Casimir bounds for Fe₁₁ as a ring of 10 with one edge capped

All 11 sites are Fe³⁺ (s = 5/2). H = Σ J Sᵢ·Sⱼ over 12 bonds (model values, cm⁻¹):
J = 20 on 1–11, 2–11
J = 10 on 1–2, 1–10, 2–3, 3–4, 4–5, 5–6, 6–7, 7–8, 8–9, 9–10
Bound E₀, the lowest of its 3.6×10⁸ energies, by splitting H into solvable pieces.

Bounds, including those in the coupled state's steps, are rounded outwards (lower ones down, upper ones up). Gaps, the slack and its shares come from the printed numbers.

If H is a sum of pieces, E₀ is at least the sum of their lowest eigenvalues. S(A) sums the spins on the sites A, so S(A)² = Σ s(s+1) + 2Σ Sᵢ·Sⱼ. Two such spins of sizes a and b, coupled to c (written a ⊗ b → c), have S(A)·S(B) = [c(c+1) − a(a+1) − b(b+1)]/2. Images are under (1 2)(3 10)(4 9)(5 8)(6 7).

Minimizing each bond, E₀ ≥ −10×10×(5/2)×(5/2 + 1) − 2×20×(5/2)×(5/2 + 1) = −1225. That would need S₁·S(2,10,11) = −3×8.75 = −26.25, below its minimum −21.25.

A star is a site with some of its neighbours. A linear program shares the couplings among stars:
  5 S₁·S(2,10,11) ≥ −5×(5/2)×(15/2 + 1) = −106.25; likewise S₂·S(1,3,11)
  5 S₃·S(2,4) ≥ −5×(5/2)×(5 + 1) = −75; likewise S₁₀·S(1,9)
  5 S₄·S(3,5) ≥ −5×(5/2)×(5 + 1) = −75; likewise S₉·S(8,10)
  5 S₅·S(4,6) ≥ −5×(5/2)×(5 + 1) = −75; likewise S₈·S(7,9)
  5 S₆·S(5,7) ≥ −5×(5/2)×(5 + 1) = −75; likewise S₇·S(6,8)
  15 S₁₁·S(1,2) ≥ −15×(5/2)×(5 + 1) = −225
Pairs in several pieces get their full J: 2×5 = 10 on 1–2, 1–10, 3–4, 4–5, 5–6, 6–7; 15 + 5 = 20 on 1–11 (and pairs equivalent by symmetry). So E₀ ≥ −2×106.25 − 2×75 − 2×75 − 2×75 − 2×75 − 225 = −1037.5. No weights do better: ⟨Sᵢ·Sⱼ⟩ = −6.25 on 1–2; −7.5 on 1–10, 1–11, 2–3, 2–11, 3–4, 4–5, 5–6, 6–7, 7–8, 8–9, 9–10 obeys all such inequalities at this energy. But it makes S(1,2,11)² = 26.25 + 2×(−6.25 − 2×7.5) = −16.25, below its minimum 0.75.

Adding triangles:
  5 S₁·S(10,11) ≥ −5×(5/2)×(5 + 1) = −75; likewise S₂·S(3,11)
  5 S(1,2,11)² ≥ 5×(1/2)×(3/2) = 3.75
  5 S₃·S(2,4) ≥ −5×(5/2)×(5 + 1) = −75; likewise S₁₀·S(1,9)
  5 S₄·S(3,5) ≥ −5×(5/2)×(5 + 1) = −75; likewise S₉·S(8,10)
  5 S₅·S(4,6) ≥ −5×(5/2)×(5 + 1) = −75; likewise S₈·S(7,9)
  5 S₆·S(5,7) ≥ −5×(5/2)×(5 + 1) = −75; likewise S₇·S(6,8)
  5 S₁₁·S(1,2) ≥ −5×(5/2)×(5 + 1) = −75
Pairs in several pieces get their full J: 2×5 = 10 on 1–10, 3–4, 4–5, 5–6, 6–7; 10 + 2×5 = 20 on 1–11 (and pairs equivalent by symmetry). Subtract the squares' s(s+1) terms, 15×8.75 = 131.25. So E₀ ≥ −2×75 + 3.75 − 2×75 − 2×75 − 2×75 − 2×75 − 75 − 131.25 = −952.5.

S(A)², S(B)² and S(A)·S(B) commute, so mixed pieces are solvable too, bonded or not:
  10 S₃·S(2,4) ≥ −10×(5/2)×(5 + 1) = −150; likewise S₁₀·S(1,9)
  10 S₅·S(4,6) ≥ −10×(5/2)×(5 + 1) = −150; likewise S₈·S(7,9)
  20 S₁₁·S(1,2) + 5 S(1,2)² is least at 5/2 ⊗ 5 → 5/2: 20×(−15) + 5×30 = −150
  10 S₆·S₇ ≥ −10×(5/2)×(5/2 + 1) = −87.5
Subtract the squares' s(s+1) terms, 10×8.75 = 87.5. So E₀ ≥ −2×150 − 2×150 − 150 − 87.5 − 87.5 = −925.

Any state's mean energy bounds E₀ from above. A collinear state with 2, 4, 6, 8, 10 down frustrates 1–11 and gives −125 − 10×62.5 + 125 = −625. In a coupled state Sᵢ acts as gᵢS(A) (projection theorem), with g = 1 at first. Joining A to B adds the energy K times the product S(A)·S(B), where K = Σ J gᵢgⱼ over the bonds between them:
  Align S(3,5) to 5: g = 1/2.
  S(3,5) with S₄, 5 ⊗ 5/2 → 5/2: product (8.75 − 30 − 8.75)/2 = −15, K = 2×10×(1/2) = 10, energy −150; g scales by (30 − 15)/8.75 = 12/7 and −5/7.
  S₂ with S₁₁, 5/2 ⊗ 5/2 → 2: product (6 − 8.75 − 8.75)/2 = −5.75, K = 20, energy −115; g scales by 1/2 and 1/2.
  S(2,11) with S₁₀, 2 ⊗ 5/2 → 9/2: product (24.75 − 6 − 8.75)/2 = 5, K = 0, energy 0; g scales by (6 + 5)/24.75 = 4/9 and 5/9.
  S₁ with S(2,10,11), 5/2 ⊗ 9/2 → 2: product (6 − 8.75 − 24.75)/2 = −13.75, K = 10×(2/9) + 10×(5/9) + 20×(2/9) = 110/9, energy −3025/18; g scales by (8.75 − 13.75)/6 = −5/6 and 11/6.
  S(1,2,10,11) with S₈, 2 ⊗ 5/2 → 9/2: product (24.75 − 6 − 8.75)/2 = 5, K = 0, energy 0; g scales by (6 + 5)/24.75 = 4/9 and 5/9.
  S(3,4,5) with S₇, 5/2 ⊗ 5/2 → 5: product (30 − 8.75 − 8.75)/2 = 6.25, K = 0, energy 0; g scales by 1/2 and 1/2.
  S(3,4,5,7) with S₆, 5 ⊗ 5/2 → 5/2: product (8.75 − 30 − 8.75)/2 = −15, K = 10×(3/7) + 10×(1/2) = 65/7, energy −975/7; g scales by (30 − 15)/8.75 = 12/7 and −5/7.
  S(3…7) with S₉, 5/2 ⊗ 5/2 → 5: product (30 − 8.75 − 8.75)/2 = 6.25, K = 0, energy 0; g scales by 1/2 and 1/2.
  S(1,2,8,10,11) with S(3…7,9), 9/2 ⊗ 5 → 1/2: product (0.75 − 24.75 − 30)/2 = −27, K = 10×(44/243)×(18/49) + 10×(3/7)×(5/9) + 10×(1/2)×(5/9) + 10×(110/243)×(1/2) > 8.0872, energy < −218.35.
So E₀ ≤ −150 − 115 − 3025/18 − 975/7 − 218.35 < −790.69, with S = 1/2.

method | certified E₀ | relative gap to −868.97
12 bonds | ≥ −1225.00 | 41%
+ 17 stars | ≥ −1037.50 | 19%
+ 1 triangle | ≥ −952.50 | 9.6%
6 pieces as above | ≥ −925.00 | 6.4%
best mixed pieces found on pairs, ≤ 6 connected sites, stars or bicliques (0.2 s) | ≥ −922.77 | 6.2%
SDP, ⟨O†O⟩ ≥ 0 for O linear in the spins (30 moments, <0.1 s) | ≥ −1026.43 | 18%
SDP, O quadratic (820 moments, 0.6 s) | ≥ −876.83 | 0.90%
collinear | ≤ −625.00 | 28%
coupled | ≤ −790.69 | 9.0%
matrix-product state (80 multiplets kept, S = 1/2, 2 s) | ≤ −868.97 | 0

Uncertified ⟨Sᵢ·Sⱼ⟩, averaged over images, in the matrix-product state (coupled state in brackets): 2.60 (−3.06) on 1–2, −7.06 (−4.72) on 1–10, −6.43 (−4.40) on 1–11, −7.04 (−6.81) on 3–4, −7.20 (−7.50) on 4–5, −6.99 (−6.43) on 5–6, −7.22 (−7.50) on 6–7. The last split's slack, −868.97 + 925 = 56.03, divides among its pieces by how far their means in that state (from unrounded correlations) exceed their minima:
piece | mean | minimum | share with images
10 S₃·S(2,4) | −141.0 | −150 | 32%
10 S₅·S(4,6) | −141.9 | −150 | 29%
10 S₆·S₇ | −72.2 | −87.5 | 27%
20 S₁₁·S(1,2) + 5 S(1,2)² | −143.5 | −150 | 12%